Moment hierarchy for the spin-1/2 Heisenberg model on the bilayer honeycomb lattice, J = (−1, 0.8)

Spins 1/2 sit on the infinite bilayer honeycomb lattice. Its 2D cell has four sites (A1 to A4), and A2(−1,0) is A2 shifted by (−1,0) cells. Each cell's eight bonds form two symmetry classes:
class 1, J₁ = −1: A1–A2, A1–A2(−1,0), A1–A2(0,−1), A3–A4, A3–A4(1,0), A3–A4(0,1) (in a layer, making separate nets)
class 2, J₂ = 0.8: A1–A4, A2–A3 (rungs, making dimers)
H = Σ J Sᵢ·Sⱼ counts each bond once, with ħ = 1. Bound the ground-state energy per site, e.

Bounds and proved ranges are rounded outwards (lower ends down, upper ends up), and a tiny safety margin can shift even round values. Gaps and percentages come from the printed numbers.

Let c₁, c₂ be the means of ⟨S·S⟩ over each class. Then e = −1.5 c₁ + 0.4 c₂. Adding angular momenta shows −c₁ ≥ −1/4 on a bond and c₂ ≥ −3/4 on a bond. Multiplying by 1.5 and 0.4 and summing gives e ≥ −0.6750.

Any state bounds e from above. These repeat a unit along the given cell vectors, perhaps with commuting or disjoint gates on top, so that interval arithmetic can evaluate them on the infinite lattice.
optimized unit | repeated by | e ≤
four unentangled spins | (1,0) (0,1) | −0.475 + 10⁻⁶
four spins with 8 commuting gates exp(−iθSᶻSᶻ), one a bond, in local axes | (1,0) (0,1) | −0.5016
one 16-site cluster | (2,0) (0,2) | −0.5085
one 12-site cluster joined by three 4-site gates | (1,1) (1,−2) | −0.5125

The matrix ⟨P†Q⟩ over any list of operators is positive semidefinite in every state. A ground state averaged over symmetries keeps its energy, so entries can be equated under translations and 24 point operations, and many vanish or coincide by spin symmetries and time reversal. Optimizing over the remaining entries, or moments, is a semidefinite program, whose dual certificate is verified in interval arithmetic. The list is centred on A1, with 1 included, and reach is the sum of an operator's sites' distances from the centre, in bonds. For example, with A1, A2, A4 as sites 0 to 2, the matrix's real part, summed over components, includes
P \ Q | S₀ | S₁ | S₂ | iS₀×S₁ | iS₀×S₂
S₀ | 3/4 | c₁ | c₂ | −c₁ | −c₂
S₁ | c₁ | 3/4 | ⟨S₁·S₂⟩ | c₁ | 0
S₂ | c₂ | ⟨S₁·S₂⟩ | 3/4 | 0 | c₂
iS₀×S₁ | −c₁ | c₁ | 0 | 3/8 − (1/2)c₁ | (1/2)⟨S₁·S₂⟩
iS₀×S₂ | −c₂ | 0 | c₂ | (1/2)⟨S₁·S₂⟩ | 3/8 − (1/2)c₂

rung | operators added (how many) | moments | e ≥ | relative gap to −0.5125 | uncertified c₁, c₂ | seconds
1 | Sᵢ to reach 1 (5) | 4 | −1.4251 | 178% | 0.75, −0.75 | <0.1
2 | Sᵢ to reach 6 (110) | 69 | −1.4251 | 178% | 0.75, −0.75 | 0.1
3 | Sᵢ·Sⱼ on bonds to reach 11 (184) | 247 | −0.5925 | 16% | 0.24, −0.58 | 0.8
4 | Sᵢ×Sⱼ on bonds to reach 7 (76) | 394 | −0.5382 | 5.0% | 0.23, −0.48 | 2
5 | rank-2 SᵢSⱼ on bonds to reach 9 (124) | 488 | −0.5382 | 5.0% | 0.23, −0.48 | 2
6 | products of spins two steps apart to reach 2 (45) | 923 | −0.5275 | 2.9% | 0.23, −0.46 | 3
7 | three-spin products to reach 4 (84) | 1346 | −0.5228 | 2.0% | 0.23, −0.45 | 5
8 | Sᵢ to reach 7 (149); Sᵢ·Sⱼ on bonds to reach 15 (340); Sᵢ×Sⱼ on bonds to reach 11 (184); rank-2 SᵢSⱼ on bonds to reach 15 (340); products of spins two steps apart to reach 4 (162); three-spin products to reach 5 (132) | 3450 | −0.5210 | 1.7% | 0.23, −0.45 | 69
Rank 2 is the symmetric traceless part of the tensor product, and pairs two steps apart get all three products. Three-spin products live on connected triples, as Sᵢ(Sⱼ·Sₖ) and Sᵢ·(Sⱼ×Sₖ). The levels of a bond require −c₁ ≥ −0.25, but rungs 1 and 2 have −0.75 and −0.75. Rung 3 has −0.24.

Starting from rung 7's −0.5228, each group of operators is either dropped or extended by one shell, and the extensions' gains were used to choose rung 8:
operators | e ≥ if dropped | next reach (how many) | moments | e ≥ if extended
Sᵢ | −0.5277 | 7 (149) | 1507 | −0.5225
Sᵢ·Sⱼ on bonds | −0.5228 | 13 (256) | 1476 | −0.5228
Sᵢ×Sⱼ on bonds | −0.5267 | 9 (124) | 1346 | −0.5225
rank-2 SᵢSⱼ on bonds | −0.5228 | 11 (184) | 1564 | −0.5228
products of spins two steps apart | −0.5259 | 4 (162) | 1746 | −0.5219
three-spin products | −0.5275 | 5 (132) | 1750 | −0.5224
Dropping Sᵢ costs most, 0.0049 or 48% of that rung's gap. Of the extensions that were run, that of products of spins two steps apart gains most, 0.0009 or 8.7% of that rung's gap. Adding Sᵢ·Sⱼ on bonds gained 0.8326 at first, but none of that is lost by dropping them now.

Rung 8 raises the −0.6750 worked out above to −0.5210, with a separate certificate that isn't printed. So −0.5210 ≤ e ≤ −0.5125, which is 0.0375 to 0.0460 below the unentangled state's −0.475. Quantum Monte Carlo on 896 sites at temperature 1/40 gives an uncertified −0.5159 ± 0.0001, 60% of the way from the lower bound to the upper. Minimizing and maximizing a mean under rung 7 and e ≤ −0.5125 bounds it too.
symmetry-averaged mean | rung 8, uncertified | best trial state | proved range
c₁ | 0.227 | 0.227 | 0.196 to 0.245
c₂ | −0.451 | −0.431 | −0.544 to −0.365
S·S on A1–A3 (2 steps) | −0.274 | not run | −0.312 to −0.232
S·S on A1–A1(1,0) (2 steps) | 0.210 | not run | 0.152 to 0.241
S·S on A1–A2(1,−1) (3 steps) | 0.206 | not run | ≥ 0.119
S·S on A1–A4(1,0) (3 steps) | −0.227 | not run | −0.273 to −0.156
S·S on A1–A3(1,−1) (4 steps) | −0.215 | not run | not run

At other values of J₂, rung 7 and a state with commuting gates, its repeating unit and angles chosen afresh for each row, give these bounds, beside the rung's uncertified means:
J₂ | e ≥ | e ≤ | relative gap | c₁ | c₂ | S·S on A1–A3
0.2 | −0.4046 | −0.4016 | 0.75% | 0.25 | −0.33 | −0.28
0.4 | −0.4396 | −0.4316 | 1.9% | 0.24 | −0.37 | −0.29
0.6 | −0.4792 | −0.4649 | 3.1% | 0.24 | −0.42 | −0.28
1 | −0.5701 | −0.5416 | 5.3% | 0.22 | −0.49 | −0.26
1.2 | −0.6214 | −0.5849 | 6.2% | 0.20 | −0.53 | −0.25
1.6 | −0.7348 | −0.6816 | 7.8% | 0.17 | −0.60 | −0.20